A two-dimensional donor in a quarter disc: hypervirial bounds

In effective atomic units, H = −½∇² − 1/r acts in the 2D continuum region r < 5, 0 < φ < π/2, with ψ = 0 at r = 5 and ψ = 0 on the flat part of the boundary. Use moments of the density to locate E, the lowest level with the angular factor sin 2φ, and its force on the wall at r = R = 5, meaning −∂E/∂R at fixed potential. Levels are counted within that sector.

Bounds, including intermediate ones, are rounded outwards (lower ones down, upper ones up). Gaps come from the printed numbers.

With r = 5x and e = 50E, u = √r × (radial function) obeys −u″ + Qu = eu, where Q = (15/4)/x² − 10/x. Let ∫u² dx = 1 and w = u′(1)². For g(0) = 0, the commutator with g∂ + ∂g gives ⟨Dg⟩ = g(1)w, where Dg = ½g‴ + 2(e − Q)g′ − Q′g. So
  g = x: w = 2e + 10⟨1/x⟩
  g = x²: w = 4e⟨x⟩ − (15/2)⟨1/x⟩ + 30
  g = x³: w = 6e⟨x²⟩ − 12 + 50⟨x⟩
  g = x⁴: w = 8e⟨x³⟩ − (21/2)⟨x⟩ + 70⟨x²⟩
  g = x⁵: w = 10e⟨x⁴⟩ + 90⟨x³⟩
  g = x⁶: w = 12e⟨x⁵⟩ + (45/2)⟨x³⟩ + 110⟨x⁴⟩
  g = x⁷: w = 14e⟨x⁶⟩ + 60⟨x⁴⟩ + 130⟨x⁵⟩
  g = x⁸: w = 16e⟨x⁷⟩ + (231/2)⟨x⁵⟩ + 150⟨x⁶⟩
If Dg > 0 inside and g(1) ≤ 0, the two sides have opposite signs, so no level has that e. Dg is linear in e, so checking two energies excludes all between. The windows below are placed knowing the levels, from local-energy bounds.

Removing the wall at r = 5 lowers every level, to the Coulomb level n = 2 + 1/2 = 5/2, so E ≥ −1²/(2·2.5²) = −0.08000. The search therefore starts at e = −4.

g = x − 3x² + 2x³ has g(1) = 0 and
  x·Dg = e(2x − 12x² + 12x³) + 65/2 − 114x + 100x².
At e = −4 that is 65/2 − 122x + 148x² − 48x³, which stays above 2.1 on 0 < x < 1, coming closest near x = 0.57.
At e = −1 that is 65/2 − 116x + 112x² − 12x³, which stays above 0.54 on 0 < x < 1, coming closest near x = 0.57.
This excludes −4 ≤ e ≤ −1.

g = x + x² − 7x³ + 5x⁴ has g(1) = 0 and
  x·Dg = e(2x + 4x² − 42x³ + 40x⁴) + 5/2 + 114x − (805/2)x² + 350x³.
At e = −1 that is 5/2 + 112x − (813/2)x² + 392x³ − 40x⁴, which stays above 2.4 on 0 < x < 1, coming closest near x = 0.
At e = 1 that is 5/2 + 116x − (797/2)x² + 308x³ + 40x⁴, which stays above 0.32 on 0 < x < 1, coming closest near x = 0.59.
This excludes −1 ≤ e ≤ 1.

g = x − 4x² + 35x³ − 91x⁴ + 86x⁵ − 27x⁶ has g(1) = 0 and
  x·Dg = e(2x − 16x² + 210x³ − 728x⁴ + 860x⁵ − 324x⁶) + 40 − 540x + (5411/2)x² − 6370x³ + (14265/2)x⁴ − 2970x⁵.
At e = 1 that is 40 − 538x + (5379/2)x² − 6160x³ + (12809/2)x⁴ − 2110x⁵ − 324x⁶, which stays above 0.094 on 0 < x < 1, coming closest near x = 0.22.
At e = 4 that is 40 − 532x + (5283/2)x² − 5530x³ + (8441/2)x⁴ + 470x⁵ − 1296x⁶, which stays above 0.19 on 0 < x < 1, coming closest near x = 0.58.
This excludes 1 ≤ e ≤ 4.

g = x + 2x³ − 249x⁴ + 1047x⁵ − 1669x⁶ + 1176x⁷ − 308x⁸ has g(1) = 0 and
  x·Dg = e(2x + 12x³ − 1992x⁴ + 10470x⁵ − 20028x⁶ + 16464x⁷ − 4928x⁸) + 10 − 24x + (5429/2)x² − 17430x³ + (113355/2)x⁴ − 113030x⁵ + 117306x⁶ − 46200x⁷.
At e = 21 that is 10 + 18x + (5429/2)x² − 17178x³ + (29691/2)x⁴ + 106840x⁵ − 303282x⁶ + 299544x⁷ − 103488x⁸, which stays above 0.31 on 0 < x < 1, coming closest near x = 0.74.
At e = 24 that is 10 + 24x + (5429/2)x² − 17142x³ + (17739/2)x⁴ + 138250x⁵ − 363366x⁶ + 348936x⁷ − 118272x⁸, which stays above 1.3 on 0 < x < 1, coming closest near x = 0.77.
This excludes 21 ≤ e ≤ 24.

Local-energy bounds show that the lowest level is the only one between e = 4 and 21, with the next Δ ≈ 40.2 higher. For each degree of g, linear programs extend chains of excluded windows inwards from those two values until the steps become small, each aimed part of the way to the known level and checked exactly. On what is left, any g with g(1) = 1 puts w between the extremes of Dg.
degree | new windows | e ≥ | e ≤ | gap/Δ | w ≥ | w ≤ | seconds
4 | 0 | 4 | 21 | 0.42 | 25 | 63 | 0.06
6 | 1 | 4 | 21 | 0.42 | 27 | 63 | 0.1
8 | 14 | 7.9 | 9.9 | 0.050 | 34.4 | 38.6 | 0.3
10 | 22 | 8.411 | 8.468 | 0.0014 | 35.57 | 35.70 | 0.6
12 | 19 | 8.44790 | 8.44827 | 9.2e-6 | 35.64897 | 35.64976 | 0.7
The best of these give 0.1689580 ≤ E ≤ 0.1689654, and the force w/(2R³) = w/250 lies between 0.1425958 and 0.1425991.

The eigenfunction has e ≈ 8.45, ⟨1/x⟩ ≈ 1.875, ⟨x⟩ ≈ 0.5834 and ⟨x²⟩ ≈ 0.3646 (uncertified), so the first relation reads w ≈ 16.90 + 18.75 ≈ 35.7.